A biaxial molecular magnet of spin 10 in a field along its medium axis: bounds from sums of squares

A giant spin has the anisotropy D S_z² + E′(S_x² − S_y²), with D = 1 and E′ = 0.1, so that y is its easy axis and z its hard one. The Zeeman field is (10, 0, 0). On the 21 states of S = 10, with [S_x, S_y] = iS_z,
H = 0.1 S_x² − 0.1 S_y² + S_z² − 10 S_x.
Bound the lowest eigenvalue E.

Bounds are rounded outwards (lower ones down, upper ones up). Gaps and percentages come from the printed numbers, unless stated otherwise.

A coherent state along the unit vector n has ⟨S_x²⟩ = 95 n_x² + 5, so ⟨H⟩ = 9.5 n_x² − 9.5 n_y² + 95 n_z² − 100 n_x + 5. At n = (1, 0, 0), E ≤ −85.50. At the unrounded minimum the curvatures of ⟨H⟩/S are 6.200 and 27.10, so harmonic fluctuations would lower its −85.500 by (√27.10 − √6.200)²/4, to −87.344 (uncertified). With m the projection on the unrounded best n, the states m = 9 and 8 lie 16.6 and 32.6 above m = 10, and |⟨10|H|8⟩| ≈ 7.58. Mixing m ≥ 8 gives E ≤ −87.176, m ≥ 6 gives E ≤ −87.404 and m ≥ 2 gives E ≤ −87.432.

Berezin–Lieb. H is an integral over coherent-state projectors, which resolve the identity, of a function found by S_x → 11 n_x and S_x² → 11·11.5 n_x² − 5.5. So E is at least that function's minimum on the sphere. The function is 12.65 n_x² − 12.65 n_y² + 126.5 n_z² − 110 n_x − 5.5. Adding 41.745 (n² − 1) and completing squares, E ≥ −5.5 − 41.745 − 55²/54.395 ≥ −102.86.

Real squares. Adding 0.38 times the Casimir S_x² + S_y² + S_z² = 110 gives H + 41.8 = 0.48 S_x² + 0.28 S_y² + 1.38 S_z² − 10 S_x. Completing each square, E ≥ −41.8 − 5²/0.48 ≥ −93.89. Equality would need the sharp values S_x ≈ 10.4, S_y = 0 and S_z = 0, against ΔS_y ΔS_z ≥ |⟨S_x⟩|/2 ≈ 5.2.

Complex squares are positive too, and bring in the commutators:
A = 0.476 S_x − 4.692, A†A = 0.226576 S_x² − 4.466784 S_x + 22.014864,
B = 1.376 S_z − 0.616 iS_y, B†B = 0.379456 S_y² + 1.893376 S_z² − 0.847616 S_x.
With 0.376 times the Casimir,
H + 41.36 = 0.476 S_x² + 0.276 S_y² + 1.376 S_z² − 10 S_x = A†A/0.476 + B†B/1.376 + r S_y² − 4.692²/0.476,
where r = 0.276 − 0.616²/1.376 ≈ 0.00023 > 0. So E ≥ −41.36 − 4.692²/0.476 ≥ −87.61.

Diagonalization gives E ≤ −87.43295, which is about 1.93 below the best coherent state's −85.500. Gaps are shares of that 1.93. The ground state's unrounded moments give ⟨A†A/0.476⟩ ≈ 0.15, ⟨B†B/1.376⟩ ≈ 0.023 and ⟨r S_y²⟩ ≈ 0.0024. The harmonic estimate is too high by 4.6%. The best sums of squares of polynomials of degree d in the spin give these bounds, beside the (uncertified) moments of their dual solutions. Each row has its own certificate, which isn't printed, so d = 1 can beat the rounded squares above.
d | operators | E ≥ | gap | ⟨S_x²⟩ | ⟨S_y²⟩ | ⟨S_z²⟩ | ⟨S_x⟩ | time
1 | 4 | −87.60702 | 9.0% | 96.82 | 10.97 | 2.21 | 9.84 | 20 ms
2 | 9 | −87.43297 | 0.0010% | 97.46 | 10.15 | 2.40 | 9.86 | 40 ms
exact | – | −87.43296 | – | 97.46 | 10.15 | 2.40 | 9.86 | –

For other spins, with the linear terms multiplied by S/10, the energy, that scale and each method's gap are below. The row S = 10 uses the figures above, and the others unrounded ones.
S | E ≤ | scale | Berezin–Lieb | real squares | d = 1 | d = 2
5/2 | −4.92 | 0.428 | 975% | 372% | 38% | 0.015%
5 | −21.17 | 0.927 | 855% | 346% | 18% | ≤0.01%
10 | −87.43 | 1.93 | 799% | 335% | 9.0% | 0.0010%
20 | −354.94 | 3.95 | 770% | 327% | 4.5% | ≤0.01%
40 | −1429.98 | 7.99 | 756% | 325% | 2.2% | ≤0.01%